Bounds from concavity in the t–J model on a chain with triangles, pentagons and four sites per cell at n = 3/8

Spin-½ electrons move on an infinite one-dimensional lattice with sites A, B, C and D in each cell, and the operators c are projected so that no site is doubly occupied. Each cell's bonds, with the far end's cell offset in brackets, are of five types:
  α: A–C
  β: B–D
  γ: C–D, D–C(1)
  δ: B–B(1)
  ζ: C–C(1)
Coordination numbers are 1 for A, 3 for B and D, and 5 for C.

  H = Σ_bonds [−t T_ij + J(S_i·S_j − (1/4) n_i n_j)],

with T_ij = Σ_σ (c†_iσ c_jσ + h.c.), n_i = n_i↑ + n_i↓ and S_i the spin at i. Here t = 1 and J = 1. There are n = 3/8 electrons per site, or 3/2 per cell, and e is the ground-state energy per site. What do energy bounds at other values of J prove about w = ⟨∂H/∂J⟩ per site, in any ground state at J = 1?

Bounds on e and w are rounded outwards (lower ones down, upper ones up). Gaps come from the printed numbers.

Here w = 0.25⟨S_i·S_j on α bonds⟩ − 0.0625⟨n_i n_j on α bonds⟩ + 0.25⟨S_i·S_j on β bonds⟩ − 0.0625⟨n_i n_j on β bonds⟩ + 0.5⟨S_i·S_j on γ bonds⟩ − 0.125⟨n_i n_j on γ bonds⟩ + 0.25⟨S_i·S_j on δ bonds⟩ − 0.0625⟨n_i n_j on δ bonds⟩ + 0.25⟨S_i·S_j on ζ bonds⟩ − 0.0625⟨n_i n_j on ζ bonds⟩, averaged over equivalent terms. The ground state at J = 1 is a trial state at any other J, so e(J) ≤ e(1) + (J − 1)w. A lower bound at a larger J therefore limits w from below, and one at a smaller J from above.

Lower bounds come from Anderson's argument. In a symmetry-averaged state equivalent terms have equal means, so one cell of H − μ Σ n_i has the same mean as any cluster operator h with the same total coefficient for each type of term. That mean is at least the lowest level of h over all particle numbers, or the sum of these if several clusters share h. The coefficients are optimized on the sites A0 B0 C0 D0 C1 (I) and B0 C0 D0 B1 C1 (II), and then on B0 B1 C1 D1 A2 B2 C2 D2 B3 C3, there with T_ij and S_i·S_j allowed on further pairs, in 5 s a point. Sites are named by position, so B1 is site B of cell 1. Upper bounds are from matrix-product states of bond dimension up to 56. The gap between the two is given relative to the energy that the upper bound gains over uncorrelated sites, filled at random.

At J = 1, with sites numbered from 1 as listed, the coefficients on five sites, at μ = −1.48, round to
  h on I = −T_13 − 0.69 T_34 − 0.09 T_45 − 1.27 T_35 + S_1·S_3 − 0.26 S_3·S_4 − 0.58 S_4·S_5 + 1.06 S_3·S_5 − 0.25 n_1 n_3 − 0.62 n_3 n_4 − 0.09 n_4 n_5 − 0.71 n_3 n_5 + 1.48 n_1 + 1.26 n_3 + 0.63 n_5 + 0.24 n_4.
  h on II = −T_13 − 1.22(T_23 + T_35)/2 − T_14 + 0.27 T_25 + S_1·S_3 + 2.84(S_2·S_3 + S_3·S_5)/2 + S_1·S_4 − 0.06 S_2·S_5 − 0.25 n_1 n_3 + 0.21(n_2 n_3 + n_3 n_5)/2 − 0.25 n_1 n_4 + 0.46 n_2 n_5 + 1.04 n_1 + 0.44 n_4 − 0.41(n_2 + n_5)/2 + 1.24 n_3.
With 0, 1, 2, … electrons the lowest levels are about 0.00, −0.831, −0.834, −0.834, −0.63, 0.83 on I; 0.00, −0.74, −1.233, −1.231, −0.85, 0.21 on II. The proved minima give e ≥ [−0.8344 − 1.2331 − 1.48 × 1.5]/4 ≥ −1.072. A separate certificate, not shown, has less rounded coefficients, and its own minima over all particle numbers give −1.070.

At J = 2, the coefficients on five sites, at μ = −2.22, round to
  h on I = −T_13 − 0.11 T_24 − 0.71 T_34 − 0.16 T_45 − 1.29 T_35 + 2 S_1·S_3 + 0.37 S_2·S_4 + 0.21 S_3·S_4 + 0.11 S_4·S_5 + 1.55 S_3·S_5 − 0.5 n_1 n_3 + 0.01 n_2 n_4 − 0.94 n_3 n_4 − 0.3 n_4 n_5 − 1.11 n_3 n_5 + 2.22 n_1 + 1.51 n_3 + 1.14 n_5 + 0.84 n_4.
  h on II = −0.89 T_13 − 1.13(T_23 + T_35)/2 − T_14 + 0.29 T_25 + 1.63 S_1·S_3 + 3.68(S_2·S_3 + S_3·S_5)/2 + 2 S_1·S_4 + 0.45 S_2·S_5 − 0.51 n_1 n_3 + 0.24(n_2 n_3 + n_3 n_5)/2 − 0.5 n_1 n_4 + 0.61 n_2 n_5 + 1.49 n_1 + 0.73 n_4 − 0.43(n_2 + n_5)/2 + 1.38 n_3.
The levels are about 0.00, −0.46, −0.659, −0.663, −0.60, 0.79 on I; 0.00, −0.51, −1.061, −1.063, −1.021, −0.36 on II. The proved minima give e ≥ [−0.6627 − 1.0630 − 2.22 × 1.5]/4 ≥ −1.264. A separate certificate with less rounded coefficients gives −1.263.

The table's other lower bounds, including all those on 10 sites, come from separate certificates that are not shown. Unless stated otherwise, what follows uses the better lower bound in each row.
J | lower bound, 5 sites | lower bound, 10 sites | upper bound | uncorrelated sites | gap
0 | −0.940 | −0.790 | – | – | –
0.25 | −0.964 | −0.815 | – | – | –
0.5 | −0.996 | −0.843 | −0.768 | −0.026 | 10%
0.75 | −1.032 | −0.875 | – | – | –
1 | −1.070 | −0.911 | −0.830 | −0.053 | 10%
1.5 | −1.159 | −0.989 | – | – | –
2 | −1.263 | −1.073 | −0.981 | −0.105 | 11%
3 | −1.536 | −1.259 | – | – | –
4 | −1.852 | −1.486 | – | – | –

The chords from J = 1 are:
  to 0: w ≤ (−0.830 + 0.790) ≤ −0.040
  to 0.25: w ≤ (−0.830 + 0.815)/0.75 ≤ −0.020
  to 0.5: w ≤ (−0.830 + 0.843)/0.5 ≤ 0.026
  to 0.75: w ≤ (−0.830 + 0.875)/0.25 ≤ 0.180
  to 1.5: w ≥ (−0.989 + 0.830)/0.5 ≥ −0.318
  to 2: w ≥ (−1.073 + 0.830) ≥ −0.243
  to 3: w ≥ (−1.259 + 0.830)/2 ≥ −0.215
  to 4: w ≥ (−1.486 + 0.830)/3 ≥ −0.219
So −0.215 ≤ w ≤ −0.040, from J = 3 and 0. The trial state has −0.136 (uncertified). With five sites the range is −0.341 to 0.110. The short chord to 1.5 is not the best, and over so small a step the gap 0.081 amounts to 0.16 in w.

At J = 0.5 the best chords go to 3 and 0: w ≥ (−1.259 + 0.768)/2.5 ≥ −0.197 and w ≤ (−0.768 + 0.790)/0.5 ≤ 0.044, against −0.112 in the trial state.
At J = 2 the best chords go to 4 and 0: w ≥ (−1.486 + 0.981)/2 ≥ −0.253 and w ≤ (−0.981 + 0.790)/2 ≤ −0.095, against −0.165 in the trial state.
These two ranges overlap, so they do not prove that w changes at all. Concavity also fills in the table: e(1.25) is at least the average of −0.911 and −0.989, so at least −0.950, and at most −0.830 + 0.25 × (−0.040) ≤ −0.840.